Ground state of 26 particles with the logarithmic repulsion −ln r in a 2D Mexican-hat trap

26 identical classical particles move in 2 dimensions, each with the energy U = ρ⁴/4 − ρ²/2 at distance ρ from the centre. Each of the 325 pairs adds v = −ln r, with r the straight-line distance. Enclose the lowest energy E₀ over all configurations.

Bounds are rounded outwards (lower ones down, upper ones up). Gaps come from the printed bounds.

The tangent in r² at r = 2.91 gives v ≥ −0.56816 − 0.059046r² (rounded outwards). As Σ_pairs r² ≤ 26 Σρ², each particle is left with U − 1.535196ρ² ≥ −4.1421, and E₀ ≥ −292.4. A regular 26-gon at ρ = 2.02 has the distances 0.487, 0.967, 1.433, 1.877, 2.295, 2.679, 3.024, 3.325, 3.577, 3.777, 3.923, 4.011, 4.04. Unrounded, they give v = 0.71956, 0.033727, −0.35949, −0.62993, −0.83072, −0.98545, −1.1066, −1.2014, −1.2746, −1.3291, −1.3668, −1.3889, −1.3962, with U = 2.122216, so E₀ ≤ −215.68.

The best of 600 numerical descents (one mirror line), with its particles grouped by ρ, and with distances and energies from the unrounded positions:
particles | ρ | azimuths φ (°) | nearest r | ΣU | Σv within
7 | 1.54 to 1.56 | 27 81 127 180 233 279 333 | 0.65 to 0.69 | 1.6859 | −15.9799
19 | 2.06 to 2.17 | 0 17 38 56 74 95 113 134 152 170 190 208 226 247 265 286 304 322 343 | 0.64 to 0.66 | 53.9350 | −156.7565
Pairs between rows add −100.5322. The total, verified and rounded up, gives E₀ ≤ −217.647.

Let K(x, x′) = Σ_m K_m(ρ, ρ′) cos m(φ − φ′). If each K_m is a positive semidefinite form in a few functions of ρ, then Σ_ij K, with i = j included, is a sum of squares. Subtracting it and sharing the one-body terms among the pairs gives E₀ ≥ 325 min [v − 2K(x, x′) + W(x) + W(x′)] with W = [U − K(x, x)]/25. With functions adapted to the trial configuration above, a semidefinite program picks K at sampled positions, and the minimum is then bounded rigorously on small cells, and far out by the growth of U. Its dual, the relaxed optimum, is a pair distribution that no configuration need have. The table gives its (uncertified) particle count and mean ρ in zones cut midway between the rows above. Gaps are relative to 26a|v′(a)| = 26.0, with a = 0.649 the median nearest distance.
functions for m = 0, 1, … | relaxed optimum | lower bound | gap | seconds
3 2 1 1 1 1 | 1.44 at 1.31, 24.56 at 2.07 | −229.5 | 46% | 5.8
4 3 2 2 2 1 1 1 1 | 2.1 at 1.4, 23.9 at 2.04 | −221.28 | 14% | 5.1
6 4 4 3 3 3 2 2 2 1 1 1 1 | 5.35 at 1.55, 20.65 at 2.09 | −218.475 | 3.2% | 6.5
8 7 6 5 5 5 4 4 3 3 3 2 2 2 1 1 1 1 | 6.23 at 1.54, 19.77 at 2.11 | −217.793 | 0.56% | 18
10 9 8 8 7 7 7 6 6 5 5 4 4 4 4 3 3 2 2 2 2 1 1 1 1 | 6.62 at 1.54, 19.38 at 2.12 | −217.722 | 0.29% | 40

A harmonic costs nothing on a thin ring where its own sum vanishes. On the trial's largest row, the unrounded angles give Σ_ij cos m(φ − φ′) = 0.01, 0.06, 0.02, 0.02, 0.13, 0.02, 1.8, 0.03, 0.09, 0.12, 0.14, 3.42, 0.14, 1.63 for m = 1 to 14. Most of the best kernel's gap of 0.075 is lost in passing from sampled positions to whole cells.

The number n of particles with ρ < 1.8125 is 7 in the trial and 6.62 in the best kernel's relaxed optimum. Once n is fixed, pairs with two, one or no particles there can have separate minima. For n = 7 a new kernel gives 21 × (−0.668829) + 133 × (−0.669588) + 171 × (−0.670159) ≥ −217.698. One more kernel is made for n = 0 to 6 together and one for n = 8 to 26 together (152 s in all), and each n takes the best bound from any kernel, the earlier ones included:
n | E, at least
0 to 4 | −217.606
5 | −217.650
6 | −217.694
7 | −217.698
8 | −217.667
9 | −217.627
10 to 26 | −217.586
Bounds above −217.647 rule out all but n = 5 to 8 for a ground state. In all, −217.698 ≤ E₀ ≤ −217.647, a gap of 0.20% against the tangent's 288%.